A quantum dot of 15 unit cubes in three layers

Layer 1:
· A · ·
B C D ·
E F G H
I · J K

Layer 2:
· · · ·
· L · ·
· M N ·
· · · ·

Layer 3:
· · · ·
· O · ·
· · · ·
· · · ·

Layers are stacked along z, with x to the right and y up the page. Bound the lowest eigenvalue λ of the continuum −∇² in the union of A to O, with ψ = 0 on its surface. How is the kinetic energy shared between the directions?

Bounds, including the ranges in percent, are rounded outwards (lower ones down, upper ones up). Gaps and those ranges come from the printed bounds.

Enlarging the dot lowers λ, so the enclosing 4×4×3 box gives λ ≥ π²(1/16 + 1/16 + 1/9) ≥ 2.330. The ball of the same volume 15, with a radius just under 1.5300, lies lower too (Faber–Krahn), so λ ≥ π²/1.5300² ≥ 4.216. Along a wall-to-wall chord of length ℓ, the kinetic energy is at least π²/ℓ² per unit probability. Summed over the axis-parallel chords through a point, 1/ℓ² is 1/9 + 1/9 + 1/9 = 1/3 in C; 1/16 + 1/9 + 1/4 = 61/144 in F and G; 1/4 + 1/4 + 1/4 = 3/4 in M; 1/16 + 1/9 + 1 = 169/144 in E; 1/9 + 1/9 + 1 = 11/9 in B and D; 1/16 + 1/4 + 1 = 21/16 in H; and no less in A, I, J, K, L, N and O. So λ ≥ π²/3 ≥ 3.289.

A plane section, which costs at least its own lowest level (certified separately), can replace two of the chords. Each cube then pays for its section and for the chord normal to it.

normal | sections and their lower bounds | a cheapest cube | λ ≥
x | ACFLMO 4.47; DGJN 8.10; BEI 10.96; HK 12.33 | F: 4.47 + π²/16 | 5.08
y | EFGHMN 4.48; BCDLO 8.00; JK 12.33; A, I 19.73 | E: 4.48 + π²/9 | 5.57
z | ABCDEFGHIJK 2.93; LMN 9.58; O 19.73 | C: 2.93 + π²/9 | 4.02

The inscribed 3×2×1 box BCDEFG gives λ ≤ 49π²/36 ≤ 13.44. A better trial state mixes the normalized ground states of four boxes, each extended by zero: u₁ on BCDEFG (3×2×1, level 13.44), u₂ on CFLM (1×2×2, level 14.81), u₃ on FGMN (2×1×2, level 14.81) and u₄ on GHJK (2×2×1, level 14.81). Where they overlap, (∫uᵢuⱼ, ∫∇uᵢ·∇uⱼ) is (0.429, 2.60) for u₁u₂; (0.291, 1.77) for u₁u₃; (0.0593, 0.233) for u₁u₄; (0.360, 2.67) for u₂u₃; (0.114, 0.283) for u₃u₄. These are rounded to the safe side, and ψ = 10u₁ + 7u₂ + 7u₃ + 3u₄ has ∫ψ² ≥ 351.426 and ∫|∇ψ|² ≤ 3827.996, so λ ≤ 10.90.

Hersch's method gives each shared face its own number p, and adds p∫ψ² over that face to the energy on one side and −p∫ψ² on the other, which changes nothing in total. Each cube then separates into intervals with these Robin coefficients at their ends (∞ at walls), and λ is at least the lowest cube's level. The table gives each interval's two coefficients and its ground state, with rounded constants and coordinates measured within the cube, and adds up the exact levels, each rounded down.

cube | x ends: ground state | y | z | level ≥
A | (∞, ∞): sin(πx) | (−3.3, ∞): sinh(3.29(1−y)) | (∞, ∞): sin(πz) | 9.86 − 10.83 + 9.86 = 8.89
B | (∞, −2.1): sinh(2.03x) | (0.1, ∞): sin(1.63(1−y)) | (∞, ∞): sin(πz) | −4.12 + 2.66 + 9.86 = 8.40
C | (2.1, 1.4): cos(1.62x − 0.91) | (−0.4, 3.3): sin(0.884(1−y) + 0.26) | (∞, 1.6): sin(2.20z) | 2.63 + 0.78 + 4.83 = 8.24
D | (−1.4, ∞): sinh(1.14(1−x)) | (−1.1, ∞): sinh(0.553(1−y)) | (∞, ∞): sin(πz) | −1.31 − 0.31 + 9.86 = 8.24
E | (∞, −1.8): sinh(1.68x) | (3.3, −0.1): sin(1.15y + 0.34) | (∞, ∞): sin(πz) | −2.82 + 1.32 + 9.86 = 8.36
F | (1.8, 0.1): sin(1.11x + 0.55) | (∞, 0.4): sin(1.79y) | (∞, 0.8): sin(1.96z) | 1.22 + 3.20 + 3.83 = 8.25
G | (−0.1, 2.4): sin(1.06(1−x) + 0.42) | (2.5, 1.1): sin(1.60y + 0.57) | (∞, 1.4): sin(2.15z) | 1.12 + 2.56 + 4.61 = 8.29
H | (−2.4, ∞): sinh(2.36(1−x)) | (1, ∞): sin(2.03(1−y)) | (∞, ∞): sin(πz) | −5.56 + 4.11 + 9.86 = 8.41
I | (∞, ∞): sin(πx) | (∞, −3.3): sinh(3.29y) | (∞, ∞): sin(πz) | 9.86 − 10.83 + 9.86 = 8.89
J | (∞, 1.4): sin(2.15x) | (∞, −2.5): sinh(2.46y) | (∞, ∞): sin(πz) | 4.61 − 6.08 + 9.86 = 8.39
K | (−1.4, ∞): sinh(1.14(1−x)) | (∞, −1): y | (∞, ∞): sin(πz) | −1.31 + 9.86 = 8.55
L | (∞, ∞): sin(πx) | (−0.7, ∞): sin(0.921(1−y)) | (−1.6, 3.3): sinh(1.55(1−z) + 0.51) | 9.86 + 0.84 − 2.40 = 8.30
M | (∞, 1): sin(2.03x) | (∞, 0.7): sin(1.92y) | (−0.8, ∞): sin(0.759(1−z)) | 4.11 + 3.68 + 0.57 = 8.36
N | (−1, ∞): (1−x) | (∞, ∞): sin(πy) | (−1.4, ∞): sinh(1.14(1−z)) | 9.86 − 1.31 = 8.55
O | (∞, ∞): sin(πx) | (∞, ∞): sin(πy) | (−3.3, ∞): sinh(3.29(1−z)) | 9.86 + 9.86 − 10.83 = 8.89

Hence λ ≥ 8.24, set by C and D, which beats the planes' 5.57. Subdividing tightens this. Each row below uses the optimal p on its grid for the lower bound, and Rayleigh–Ritz with piecewise triquadratic functions for the upper one. Graded parts grow as 1:3:5 from both ends.

parts per side | numbers p | functions | lower | upper | gap/upper | time
1 | 19 | 39 | 8.32 | 9.69 | 14% | 10 ms
2 equal | 256 | 591 | 8.60 | 9.46 | 9.1% | 50 ms
4 equal | 2464 | 6111 | 8.93 | 9.36 | 4.6% | 0.6 s
4 graded | 2464 | 6111 | 9.05 | 9.33 | 3.0% | 0.7 s
6 graded | 8784 | 22319 | 9.16 | 9.32 | 1.7% | 4.6 s

Let T be the ground state's kinetic energy along one axis. Multiplying that term by t is the same as dividing lengths along the axis by √t, and the new level is at most 9.32 + (t − 1)T.

axis | t | lower | upper | hence
x | 0.64 | 8.03 | 8.28 | T ≤ 3.59
x | 1.44 | 9.93 | 10.24 | T ≥ 1.38
y | 0.64 | 7.97 | 8.22 | T ≤ 3.75
y | 1.44 | 10.10 | 10.42 | T ≥ 1.77
z | 0.64 | 7.38 | 7.61 | T ≤ 5.39
z | 1.44 | 10.64 | 10.96 | T ≥ 3.00

With 9.16 ≤ λ ≤ 9.32, T is 14% to 40% of λ along x (the best trial state has 25.9%), 18% to 41% of λ along y (the best trial state has 29.2%) and 32% to 59% of λ along z (the best trial state has 44.9%).